Rydberg blockade on a 28-site patch of the honeycomb lattice, at detuning Δ = 1.5

28 atoms sit on a triangular grid of spacing 1 (dots are empty):
   .   .   .   1   2   .   .
 .   .   3   4   .   .   .
   .   5   .   6   7   .   .
 .   .   8   9   .  10  11
   .  12   .  13  14   .  15
16   .  17  18   .  19  20
  21  22   .  23  24   .  25
 .   .  26  27   .   .  28
A radius of 1.3 blockades 33 pairs. No such pair may be doubly excited. In units of half the Rabi frequency, H = −Σ σˣᵢ − Δk on the allowed configurations, where k counts excited atoms and Δ = 1.5. Bound the lowest energy E₀.

Bounds, including those on Hψ/ψ, ⟨k⟩ and the cliques' levels, are rounded outwards (lower ones down, upper ones up) unless marked ≈. Widths come from the printed bounds.

Keeping the blockade only inside the cliques {1,2}, {3,5}, {4}, {6,7}, {8,12}, {9,13}, {10,14}, {11,15}, {16,21}, {17,18}, {19,20}, {22}, {23,24}, {25,28}, {26,27} enlarges the space, which can only lower the energy. Each clique is then a superatom whose drive grows as √size, with lowest level −(1.5 + √(2.25 + 4×2))/2 > −2.351 and −(1.5 + √(2.25 + 4×1))/2 = −2, so E₀ ≥ −13×2.351 − 2×2 = −34.563.

Off-diagonal elements are ≤ 0, so E₀ ≥ min Hψ/ψ for any ψ > 0 (Barta). The N(k) configurations with k excitations leave at most F(k) atoms free to be excited. Take ψ = 1.23ᵏ. Then Hψ/ψ (last column) is lowest for an excited set that leaves the most free:
k | N | F | −k/1.23 − 1.5k − 1.23F ≥
0 | 1 | 28 | −34.44
1 | 28 | 26 | −34.3
2 | 345 | 24 | −34.15
3 | 2469 | 22 | −34
4 | 11,408 | 19 | −32.63
5 | 35,781 | 17 | −32.48
6 | 77,966 | 15 | −32.33
7 | 118,739 | 13 | −32.19
8 | 125,424 | 11 | −32.04
9 | 89,989 | 10 | −33.12
10 | 42,389 | 8 | −32.98
11 | 12,582 | 6 | −32.83
12 | 2314 | 5 | −33.91
13 | 282 | 3 | −33.76
14 | 24 | 1 | −33.62
15 | 1 | 0 | −34.7
So this ψ gives E₀ ≥ −34.70. From above, ψ = 2.9ᵏ weights the rows by N×8.41ᵏ, mostly k = 9 (1.6%), k = 10 (6.5%), k = 11 (16.2%), k = 12 (25.0%), k = 13 (25.6%), k = 14 (18.3%) and k = 15 (6.4%). The unrounded weights give ⟨k⟩ ≥ 12.4632, so E₀ ≤ −(1.5 + 2/2.9)⟨k⟩ ≤ −27.29.

Now let ψ be any function of k. Barta gives E₀ ≥ −33.2 if every ratio r(k) = ψ(k+1)/ψ(k) has F(k)r(k) ≤ 33.2 − 1.5k − k/r(k−1). Rounding each down:
  r(0) = 33.2/28 → 1.1857
  r(1) = (33.2 − 1.5 − 1/1.1857)/26 → 1.1867
  r(2) = (33.2 − 3 − 2/1.1867)/24 → 1.1881
  r(3) = (33.2 − 4.5 − 3/1.1881)/22 → 1.1897
  then 1.2546, 1.2773, 1.3001, 1.3319, 1.3812, 1.3183, 1.3268, 1.4015, 1.3275, 1.3023, 1.4497
and finally 33.2 − 22.5 − 15/1.4497 ≈ 0.35 ≥ 0. This is a tridiagonal eigenproblem with squared off-diagonals (k+1)F(k) = 28, 52, 72, 88, 95, 102, 105, 104, 99, 100, 88, 72, 65, 42, 15. Rayleigh's upper bound replaces F(k) by its mean (k+1)N(k+1)/N(k), giving 28, 49.3, 64.4, 73.9, 78.4, 78.4, 74.6, 67.6, 58.1, 47.1, 35.9, 26.5, 20.6, 16.7, 9.38.

Or each excited atom brings its own factor:
atoms | neighbours | factor | true occupation ≈
2, 16, 28 | 2: {1} | 1.4 | 0.78
1, 21, 25 | 1: {2,4} | 0.95 | 0.01
3, 15, 26 | 3: {4,5} | 0.95 | 0.01
5, 11, 27 | 5: {3,8} | 1.4 | 0.78
7, 12, 24 | 7: {6,10} | 1.4 | 0.80
4, 20, 22 | 4: {1,3,6} | 1.4 | 0.76
6, 17, 19 | 6: {4,7,9} | 0.95 | 0.001
8, 10, 23 | 8: {5,9,12} | 0.95 | 0.001
9, 14, 18 | 9: {6,8,13} | 1.4 | 0.79
13 | 13: {9,14,18} | 0.95 | 0.001
Of the 519,742 configurations, none is worse than the first of these three:
  none excited, all free: −13×0.95 − 15×1.4 ≥ −33.350
  {2} excited, {3…28} free: −1.5 − 1/1.4 − 12×0.95 − 14×1.4 ≥ −33.215
  {2,4,5,7,9,11,12,14,16,18,20,22,24,27,28} excited, none free: −22.5 − 15/1.4 ≥ −33.215
So E₀ ≥ −33.350, against −34.70 with one factor.

Barta's and Rayleigh's bounds, each optimized separately, with parameters counted after symmetry and widths relative to the 7.6326 that driving provably gains below −22.5:
  ψ(k), from the two tridiagonal eigenvalues (15 parameters): [−33.1971, −27.4953], 75%
  a factor per excited atom (10 parameters, 4 s): [−33.2425, −30.1232], 41%
  × a function of k (24 parameters, 8 s): [−32.1708, −30.1239], 27%
  × a factor per free atom (33 parameters, 17 s): [−30.2904, −30.1321], 2.1%
  eigenvector (all 519,742 configurations, 4 s): [−30.1327, −30.1326]

With 33 parameters, the ψ found by minimizing ⟨H⟩ has min Hψ/ψ ≈ −38.62, while Barta's best ψ has ⟨H⟩ ≈ −30.04.

Elsewhere ψ(k) gives [−6.29, −5.96] at Δ = −4, [−19.27, −16.34] at Δ = 0, [−38.97, −33.88] at Δ = 2 and [−300.77, −300.46] at Δ = 20. For large Δ the ends approach −15Δ − 15/Δ and −15Δ − 9.38/Δ.